Consistent marginals for the spin-½ compass–Heisenberg J₁–J₂ chain with a three-spin term

Each site n ∈ ℤ has a spin Sₙ of length ½ (ħ = 1), and

H = Σₙ [Sₙ·Sₙ₊₁ − 0.5 (SˣₙSˣₙ₊₁ + SᶻₙSᶻₙ₊₂) + 0.25 Sₙ·Sₙ₊₂ + 0.5 (SˣₙSᶻₙ₊₁Sˣₙ₊₂ + SʸₙSᶻₙ₊₁Sʸₙ₊₂)].

Bound the ground-state energy per site, e, by requiring a cluster's density matrix to look translation invariant.

Gaps and percentages come from the printed, rounded numbers.

On S₁S₂S₃, sharing each term equally among its copies gives

K = (1/2) (S₁·S₂ + S₂·S₃ + Sˣ₁Sᶻ₂Sˣ₃ + Sʸ₁Sᶻ₂Sʸ₃) − (1/4) (Sˣ₁Sˣ₂ + Sˣ₂Sˣ₃) + (1/4) S₁·S₃ − (1/2) Sᶻ₁Sᶻ₃,

whose translates add up to H. The sectors of K begin at −0.4524 for even parity of the number of steps down from all spins up and −0.411 for odd. So e ≥ −0.4524 (bounds are verified and rounded outwards). Averaged over translations, the true state has the same reduced density matrix (marginal) on S₁S₂ and S₂S₃, and minimizing ⟨K⟩ under that condition raises the bound to −0.4343. To see what matters, each row below requires one more operator to have the same mean on all its copies in the cluster. Each was picked for its gain and simplicity, from up to 13 tried at that step.

operator | copies' means in the previous optimal density matrix | e ≥ | part of the full gain so far
Sᶻₙ | −0.39, 0.28, −0.39 | −0.4343 | 100%

The multipliers of these conditions add terms that cancel between translates. Rounded, they give the certificate

K′ = 0.5 S₁·S₂ + 0.5 S₂·S₃ − 0.25 Sˣ₁Sˣ₂ − 0.25 Sˣ₂Sˣ₃ + 0.25 S₁·S₃ − 0.5 Sᶻ₁Sᶻ₃ + 0.5 (Sˣ₁Sᶻ₂Sˣ₃ + Sʸ₁Sᶻ₂Sʸ₃) − 0.014 Sᶻ₁ + 0.028 Sᶻ₂ − 0.014 Sᶻ₃.

On ↑↑↓, ↑↓↑, ↓↑↑, ↓↓↓ the matrix is [[0.0765, 0.1875, 0.25, −0.0625], [0.1875, −0.3405, 0.1875, 0], [0.25, 0.1875, 0.0765, −0.0625], [−0.0625, 0, −0.0625, 0.1875]]. The sectors of K′ begin at −0.4341 for even parity and −0.4345 for odd. So e ≥ −0.4345. The last row's −0.4343 uses the multipliers before rounding, in a separate certificate.

On S₁…S₄, equal shares give −0.4614, and equal marginals on S₁S₂S₃ and S₂S₃S₄ give −0.4290.

operator | copies' means in the previous optimal density matrix | e ≥ | part of the full gain so far
Sₙ·Sₙ₊₁ | −0.66, −0.22, −0.66 | −0.4317 | 92%
Sᶻₙ | 0.022, −0.022, −0.022, 0.022 | −0.4290 | 100%

Rounded, the multipliers of these conditions give

K″ = 0.25 S₁·S₂ + 0.5 S₂·S₃ + 0.25 S₃·S₄ − 0.15 Sˣ₁Sˣ₂ − 0.2 Sˣ₂Sˣ₃ − 0.15 Sˣ₃Sˣ₄ + 0.125 S₁·S₃ + 0.125 S₂·S₄ − 0.25 Sᶻ₁Sᶻ₃ − 0.25 Sᶻ₂Sᶻ₄ + 0.25 (Sˣ₁Sᶻ₂Sˣ₃ + Sʸ₁Sᶻ₂Sʸ₃) + 0.25 (Sˣ₂Sᶻ₃Sˣ₄ + Sʸ₂Sᶻ₃Sʸ₄) + 0.05 Sᶻ₁ − 0.05 Sᶻ₂ − 0.05 Sᶻ₃ + 0.05 Sᶻ₄.

The sectors of K″ begin at −0.4303 for even parity and −0.393 for odd. So e ≥ −0.4303. The last row's −0.4290 uses the multipliers before rounding, in a separate certificate.

Matrix-product states of bond dimension χ give e ≤ −0.387 (χ = 2), −0.3907 (χ = 4) and −0.3908 (χ = 8 to 32). The best product state found has −0.3125, so the correlation energy is about 0.0783. The table's three lower bounds impose no condition, equal means for the terms of H, and equal marginals. The gap from the third to −0.3908 is given relative to the correlation energy.

cluster | states | no condition | terms of H | marginals | gap | time
S₁S₂S₃ | 8 | −0.4524 | −0.4524 | −0.4343 | 56% | 0.4 s
S₁…S₄ | 16 | −0.4614 | −0.4314 | −0.4290 | 49% | 0.03 s
S₁…S₅ | 32 | −0.427 | −0.408 | −0.406 | 19% | 0.04 s
S₁…S₆ | 64 | −0.429 | −0.407 | −0.406 | 19% | 0.07 s
S₁…S₇ | 128 | −0.417 | −0.3988 | −0.3978 | 8.9% | 0.5 s

Hence −0.3978 ≤ e ≤ −0.3908. The lower bound comes from the marginals on S₁…S₇, by a separate certificate that is not printed. On S₁…S₇, operators outside H close 13% of the gap left at −0.3988.

uncertified mean | optimum on 3 spins | on 7 | trial state
Sₙ·Sₙ₊₁ | −0.469 | −0.422 | −0.406
SˣₙSˣₙ₊₁ | −0.124 | −0.104 | −0.095
Sₙ·Sₙ₊₂ | 0.250 | 0.208 | 0.206
SᶻₙSᶻₙ₊₂ | 0.158 | 0.159 | 0.168
SˣₙSᶻₙ₊₁Sˣₙ₊₂ + SʸₙSᶻₙ₊₁Sʸₙ₊₂ | −0.022 | −0.0004 | −0.0003
Sᶻₙ | −0.021 | −0.0002 | −0.0001

The optimum has entropy 0.99 bits on S₁S₂S₃ but 1.19 on S₁S₂, a drop that no translation-invariant state can have. On S₁…S₇ the drop is 0.29 bits.